Cluster expansion of a lattice gas on the AlB₂-type lattice: how to share the energy among clusters

The infinite AlB₂-type lattice consists of the integer points (x, y, z) with z even and x − y divisible by 3 (type A), or z odd and x − y not divisible by 3 (type B), with metric R² = 2x² + 2xy + 2y² + z². Each site has an occupation n = 0 or 1, and H = Σ V nᵢnⱼ + Σ W nᵢnⱼnₖ − Σ μ nᵢ, counting each pair once, with couplings labelled by symmetry class. W₁ acts on every image of the triangle (0,0,0), (1,0,1), (0,1,1) (4 per site). W₂ acts on every image of the triangle (0,0,0), (1,0,1), (0,0,2) (2 per site).

class | R² | example | pairs per site
1 | 2 | (1,0,1) to (0,1,1), B–B | 1
2 | 3 | (0,0,0) to (1,0,1), A–B | 4
3 | 4 | (1,0,−1) to (1,0,1), B–B | 2/3

Bound the ground-state energy per site, E₀, for (V₁, V₂, V₃, W₁, W₂, μ) = (5, 2, 2, −1, −1, 14), (6, 2, 1, 1, 1, 8) and (−10, 1, −2, −1, 1, 1).

With spatial averages θ = ⟨n⟩, P = ⟨nᵢnⱼ⟩ and T = ⟨nᵢnⱼnₖ⟩, the energy per site is E = V₁P₁ + 4V₂P₂ + (2/3)V₃P₃ + 4W₁T₁ + 2W₂T₂ − (1/3)μθ_A − (2/3)μθ_B. If a cluster's energy ε averages to E over its symmetry images, then E₀ ≥ min ε. Equal shares divide each coefficient by the number of such terms in the cluster. Optimized shares, from a linear program, move weight between terms that are congruent under the lattice's symmetries. Consistent marginals also allow differences of congruent products that are not in H, which average to zero too. Every bound is checked exactly on all states. The clusters need not be nested, and a site's letter also stands for its value.

sites | cluster | terms in θ_A, θ_B, P₁, P₂, P₃, T₁, T₂ | states up to symmetry
7 | a (1,0,−1), b (0,1,−1), c (0,0,0), d (1,1,0), e (1,0,1), f (0,1,1), g (0,0,2) | 3, 4, 2, 10, 2, 5, 2 | 80
9 | a (1,0,−1), b (0,0,0), c (0,−1,1), d (1,−1,1), e (−1,0,1), f (1,0,1), g (−1,1,1), k (0,1,1), l (0,0,2) | 2, 7, 6, 13, 1, 12, 6 | 320
12 | a (1,0,−1), b (2,−1,0), c (0,0,0), d (1,1,0), e (1,−1,1), f (1,0,1), g (2,0,1), k (0,1,1), l (2,−1,2), m (0,0,2), o (1,1,2), p (1,0,3) | 6, 6, 3, 24, 2, 12, 9 | 536

For (5, 2, 2, −1, −1, 14), take vacancies only where 4x − 4y + 3z ≡ 1, 11 mod 12 (6-site cell, space group P6₃/mmc). Its moments (θ_A, θ_B, P₁, P₂, P₃, T₁, T₂) are (1, 1/2, 0, 1/2, 0, 0, 1/2), so E₀ ≤ −19/3. The table gives a lowest state of each cluster under equal shares, and its lower bounds. Gaps, in brackets, are relative to the ordering energy (a uniformly random configuration’s energy minus this one’s), −25/6 + 19/3 = 13/6. Consistent marginals gain nothing over optimized shares on these clusters.

sites | lowest state | equal | optimized
7 | 0110111 | −589/90 (9.7%) | −19/3
9 | 111110111 | −269/39 (26%) | −19/3
12 | 100010110001 | −70/9 (67%) | −19/3

So E₀ = −19/3. On 7 sites equal shares pick 0110111, which, averaged over the cluster's symmetries, gives ⟨abd⟩ = 0 but ⟨efg⟩ = 1, although these are congruent.

For (6, 2, 1, 1, 1, 8), take particles on type A and vacancies on type B. Its moments are (1, 0, 0, 0, 0, 0, 0), so E₀ ≤ −8/3. Gaps, in brackets, are relative to the ordering energy, 5/12 + 8/3 = 37/12. Consistent marginals gain nothing over optimized shares on these clusters.

sites | lowest state | equal | optimized
7 | 0100101 | −124/45 (2.9%) | −8/3
9 | 100110010 | −64/21 (12%) | −8/3
12 | 100010110001 | −40/9 (58%) | −8/3

So E₀ = −8/3. On 7 sites equal shares pick 0100101, which gives ⟨d⟩ = 0 but ⟨g⟩ = 1.

For (−10, 1, −2, −1, 1, 1), take vacancies only where z ≡ 0 mod 4 (6-site cell, space group P6/mmm). Its moments are (1/2, 1, 1, 1/2, 1, 1/2, 0), so E₀ ≤ −73/6. Gaps, in brackets, are relative to the ordering energy, −31/12 + 73/6 = 115/12. Consistent marginals gain nothing over optimized shares on these clusters. An entry “same” repeats the bound to its left.

sites | lowest state | equal | optimized
7 | 1101111 | −110/9 (0.58%) | −73/6
9 | 101111111 | −961/78 (1.6%) | −73/6
12 | 100011111111 | −73/6 | same

So E₀ = −73/6. On 7 sites equal shares pick 1101111, which gives ⟨ac⟩ = 0 but ⟨eg⟩ = 1.

The linear programs for the two largest clusters took 0.1 s on 9 sites and 0.2 s on 12 sites.